An electron in a hard sphere with a trigonal field and a magnetic field

In atomic units and without spin, H = ½(p + A)² + 30(x³ − 3xy²), with A = 4(−y, x, 0), in the continuum ball r < 1, with ψ = 0 at its wall. Enclose E, the lowest level with L_z ≡ 0 mod 3 and even parity in z. Levels are counted within that sector.

Bounds are rounded outwards (lower ones and floors down, upper ones up). Gaps come from the printed numbers.

Split off U = 30(x³ − 3xy²) + 8(x² + y²), which is at least −30 in the ball. The rest, including 4L_z, separates, and local energies bound its first levels:
level | orbital (m) | at least | with U = −30
1 | 1s | 4.93 | −25.07
2 | 4f (−3) | 12.41 | −17.59
3 | 3d (0) | 16.60 | −13.40
4 | 2s | 19.73 | −10.27
5 | 7i (−6) | 31.25 | 1.25
6 | 6h (−3) | 31.76 | 1.76
7 | 5g (0) | 33.47 | 3.47
8 | 4f (3) | 36.41 | 6.41
9 | 4d (0) | 41.35 | 11.35
10 | 5f (−3) | 42.25 | 12.25
11 | 3s | 44.41 | 14.41
12 | 7i (0) | 55.25 | 25.25

Try f = (1 − r)Y(0, 0), where Y(ℓ, m) are normalized spherical harmonics with Condon–Shortley signs.
  (x³ − 3xy²)Y(0, 0) = r³[−(2√35/35)Y(3, 3) + (2√35/35)Y(3, −3)], and ⟨r³⟩ = 5/28.
  (x² + y²)Y(0, 0) = r²[(2/3)Y(0, 0) − (2√5/15)Y(2, 0)], and ⟨r²⟩ = 2/7.
With ⟨½p²⟩ = 5, E ≤ 5 + 32/21 ≤ 6.53, and the variance is 19.97. Temple's bound E ≥ ⟨H⟩ − variance/(ρ − ⟨H⟩) needs a floor ρ under level 2 but above ⟨H⟩, and −17.59 is too low.

To raise it, replace U by sU − 30(1 − s), so that every level rises with s. A floor ρ for one level then stays valid at larger s. There, each negative root of (H − ρ)v = μ(H − ρ)²v in a basis gives a floor ρ + 1/μ for one of the levels below (Lehmann). With 190 polynomials, and each s chosen beforehand from their Ritz values:
s | floor used | new floors, from level 1 | seconds, given the matrices
0.3 | 25.25 for level 12 | −15.70, −7.86, −3.84, −0.70, 10.77, 11.81, 13.43, 16.41, 20.58, 22.05, 24.30 | 0.08
0.35 | 24.30 for level 11 | −14.15, −6.30, −2.24, 0.91, 12.26, 13.48, 15.14, 18.07, 22.10, 23.65 | 0.01
0.45 | 22.10 for level 9 | −11.07, −3.22, 0.96, 4.14, 15.21, 16.78, 18.58, 21.37 | 0.01
0.5 | 21.37 for level 8 | −9.53, −1.70, 2.55, 5.76, 16.68, 18.41, 20.30 | 0.009
0.55 | 18.41 for level 6 | −8.00, −0.19, 4.15, 7.38, 18.09 | 0.008
0.85 | 18.09 for level 5 | 1.14, 8.66, 13.65, 17.16 | 0.008
0.95 | 17.16 for level 4 | 4.16, 11.54, 16.79 | 0.008
1 | 16.79 for level 3 | 5.66, 12.98 | 0.008
With ρ = 12.98 as the floor for level 2, the single function f gives about 6.524 − 19.97/6.456, so E ≥ 3.4. Four orthogonal functions, each normalized, do better:
function | row of H | row of H² | coefficient
(1 − r)Y(0, 0) | 6.524, −2.497, 2.497, 0 | 62.531, −136.273, 76.351, 41.824 | 20
r³(1 − r)Y(3, 3) | −2.497, 43.603, 0, 0 | −136.273, 2390.093, −40.724, −28.258 | 1
r³(1 − r)Y(3, −3) | 2.497, 0, 19.603, 12.669 | 76.351, −40.724, 873.170, 2045.109 | −4
r³(1 − r)(r − 3/4)Y(3, −3) | 0, 0, 12.669, 58.722 | 41.824, −28.258, 2045.109, 7735.450 | 1
That mixture has ⟨H⟩ ≈ 2424.821/418 ≈ 5.801, ⟨H²⟩ ≈ 17022.947/418 ≈ 40.725 and variance 7.07, so 4.81 ≤ E ≤ 5.81.

Lehmann's lower bound is Temple's for the best mixture. Here it and Ritz's upper bound use polynomials in r, x, y and z that vanish at the wall, and Δ ≈ 7.32 is the distance to level 2.
degree | functions | Lehmann from 12.98 | Ritz | gap/Δ | seconds, given the matrices
1 | 1 | 3.4 | 6.6 | 0.44 | 0.002
2 | 2 | 3.8 | 6.5 | 0.37 | 0.003
3 | 4 | 4.8 | 6.4 | 0.22 | 0.003
4 | 8 | 5.49 | 5.86 | 0.051 | 0.003
5 | 13 | 5.637 | 5.724 | 0.012 | 0.003
7 | 30 | 5.662 | 5.687 | 0.0034 | 0.003
9 | 57 | 5.6669 | 5.6691 | 3.0e-4 | 0.004
11 | 98 | 5.66728 | 5.66754 | 3.6e-5 | 0.007
14 | 190 | 5.667470 | 5.667496 | 3.6e-6 | 0.02
The first floor, −17.59, is below E itself.

The best function has ⟨x³ − 3xy²⟩ ≈ −0.0532 (f has 0) and ⟨x² + y²⟩ ≈ 0.206 (f has 0.190), and its largest weights are 0.9319 on Y(0, 0), 0.0612 on Y(3, −3), 0.0047 on Y(3, 3), 0.0020 on Y(6, −6) and 1.3e-4 on Y(2, 0) (uncertified).

Scaling the applied fields:
factor | steps in s | level 2's floor before | after | lower | upper
0.1 | 1 | 13.60 | 16.45 | 4.9440 | 4.9441
0.3 | 3 | 7.60 | 16.56 | 5.0172 | 5.0173
0.7 | 6 | −4.99 | 15.16 | 5.3478 | 5.3479
1 | 8 | −17.59 | 12.98 | 5.6674 | 5.6675
At factor 1.3 no bound was found.